The curvature of the energy in N for hard-core bosons on a cube

The bonds ⟨ij⟩ are 1–2, 1–4, 1–5, 2–3, 2–6, 3–4, 3–7, 4–8, 5–6, 5–8, 6–7, 7–8. N bosons, at most one to a site, have H = Σ [V nᵢnⱼ − t(bᵢ†bⱼ + bⱼ†bᵢ)]. With E(N) the lowest eigenvalue, is G = E(N + 1) + E(N − 1) − 2E(N) positive?
  (a) N = 3; t = 2; V = 3
  (b) N = 3; t = 1; V = 1

Bounds are rounded outwards (lower ones down, upper ones up). Percentages come from the rounded numbers as printed.

(a) Take N = 2. No off-diagonal element is positive, so by Perron–Frobenius some ground state is nonnegative and has every symmetry. Up to the site permutations (1 2 3 7 8 5)(4 6), (1 3)(5 7) and (1 6)(4 7), the amplitudes (with their weights) are ψ₁ on 11000000 (12), ψ₂ on 10100000 (12), ψ₃ on 10000010 (4). The weight w counts the configurations that share an amplitude. H is symmetric for the squared norm Σ wψ², and ⟨H⟩ = Σ wψ(Hψ)/Σ wψ². On the amplitudes, H acts as
  (Hψ)₁ = 3ψ₁ − 8ψ₂
  (Hψ)₂ = −8ψ₁ − 4ψ₃
  (Hψ)₃ = −12ψ₂
For any positive ψ, the lowest level is a weighted average of the entry-by-entry ratios Hψ/ψ, as the overlap of ψ with that nonnegative ground state shows. So the least ratio is a lower bound (Barta), while ⟨H⟩ is an upper bound. ψ = (20, 32, 39) gives Hψ = (−196, −316, −384), with ratios of about −9.8, −9.875, −9.85. The least gives E(2) ≥ −79/8 = −9.875, and ⟨H⟩ = (−47040 − 121344 − 59904)/(4800 + 12288 + 6084) ≤ −9.8518.

Take N = 3. The amplitudes (with their weights) are ψ₁ on 11100000 (24), ψ₂ on 11000010 (24), ψ₃ on 10100100 (8). Now
  (Hψ)₁ = 2ψ₁ − 4ψ₂ − 2ψ₃
  (Hψ)₂ = −4ψ₁ − 3ψ₂ − 4ψ₃
  (Hψ)₃ = −6ψ₁ − 12ψ₂
ψ = (13, 24, 34) gives Hψ = (−138, −260, −366), with ratios of about −10.62, −10.83, −10.76. The least gives E(3) ≥ −65/6 ≥ −10.8334, and ⟨H⟩ = (−43056 − 149760 − 99552)/(4056 + 13824 + 9248) ≤ −10.7773.

Take N = 4. The amplitudes (with their weights) are ψ₁ on 11110000 (6), ψ₂ on 11101000 (24), ψ₃ on 11100100 (8), ψ₄ on 11100001 (24), ψ₅ on 11000011 (6), ψ₆ on 10100101 (2). Now
  (Hψ)₁ = 12ψ₁ − 8ψ₄
  (Hψ)₂ = 9ψ₂ − 4ψ₃ − 8ψ₄
  (Hψ)₃ = −12ψ₂ + 9ψ₃
  (Hψ)₄ = −2ψ₁ − 8ψ₂ + 6ψ₄ − 4ψ₅ − 2ψ₆
  (Hψ)₅ = −16ψ₄ + 6ψ₅
  (Hψ)₆ = −24ψ₄
ψ = (5, 7, 5, 13, 14, 35) gives Hψ = (−44, −61, −39, −114, −124, −312), with ratios of about −8.8, −8.71, −7.8, −8.77, −8.86, −8.91. The least gives E(4) ≥ −312/35 ≥ −8.9143, and ⟨H⟩ = (−1320 − 10248 − 1560 − 35568 − 10416 − 21840)/(150 + 1176 + 200 + 4056 + 1176 + 2450) ≤ −8.7914.

Hence G ≥ −8.9143 − 9.875 − 2·(−10.7773) = 2.7653 and G ≤ −8.7914 − 9.8518 − 2·(−10.8334) = 3.0236, a range of 8.9% of the uncertified numerical value 2.910. So G > 0, and at any chemical potential μ strictly between −0.9023 and 1.863, E − μN is lower at N = 3 than at 2 or 4.

(b) Take N = 2. Up to the site permutations (1 2 3 7 8 5)(4 6), (1 3)(5 7) and (1 6)(4 7), the amplitudes (with their weights) are ψ₁ on 11000000 (12), ψ₂ on 10100000 (12), ψ₃ on 10000010 (4). Now
  (Hψ)₁ = ψ₁ − 4ψ₂
  (Hψ)₂ = −4ψ₁ − 2ψ₃
  (Hψ)₃ = −6ψ₂
ψ = (14, 21, 25) gives Hψ = (−70, −106, −126), with ratios of about −5, −5.05, −5.04. The least gives E(2) ≥ −106/21 ≥ −5.0477, and ⟨H⟩ = (−11760 − 26712 − 12600)/(2352 + 5292 + 2500) = −1596/317 ≤ −5.0347.

Take N = 3. The amplitudes (with their weights) are ψ₁ on 11100000 (24), ψ₂ on 11000010 (24), ψ₃ on 10100100 (8). Now
  (Hψ)₁ = −2ψ₂ − ψ₃
  (Hψ)₂ = −2ψ₁ − 2ψ₂ − 2ψ₃
  (Hψ)₃ = −3ψ₁ − 6ψ₂
ψ = (7, 12, 16) gives Hψ = (−40, −70, −93), with ratios of about −5.71, −5.83, −5.81. The least gives E(3) ≥ −35/6 ≥ −5.8334, and ⟨H⟩ = (−6720 − 20160 − 11904)/(1176 + 3456 + 2048) = −4848/835 ≤ −5.8059.

Take N = 4. The amplitudes (with their weights) are ψ₁ on 11110000 (6), ψ₂ on 11101000 (24), ψ₃ on 11100100 (8), ψ₄ on 11100001 (24), ψ₅ on 11000011 (6), ψ₆ on 10100101 (2). Now
  (Hψ)₁ = 4ψ₁ − 4ψ₄
  (Hψ)₂ = 3ψ₂ − 2ψ₃ − 4ψ₄
  (Hψ)₃ = −6ψ₂ + 3ψ₃
  (Hψ)₄ = −ψ₁ − 4ψ₂ + 2ψ₄ − 2ψ₅ − ψ₆
  (Hψ)₅ = −8ψ₄ + 2ψ₅
  (Hψ)₆ = −12ψ₄
ψ = (5, 6, 5, 10, 11, 23) gives Hψ = (−20, −32, −21, −54, −58, −120), with ratios of about −4, −5.33, −4.2, −5.4, −5.27, −5.22. The least gives E(4) ≥ −27/5 = −5.4, and ⟨H⟩ = (−600 − 4608 − 840 − 12960 − 3828 − 5520)/(150 + 864 + 200 + 2400 + 726 + 1058) ≤ −5.2530.

Hence G ≥ −5.4 − 5.0477 − 2·(−5.8059) = 1.1641 and G ≤ −5.253 − 5.0347 − 2·(−5.8334) = 1.3791, a range of 16% of the numerical value 1.314. So G > 0, and at any chemical potential μ strictly between −0.7582 and 0.4059, E − μN is lower at N = 3 than at 2 or 4.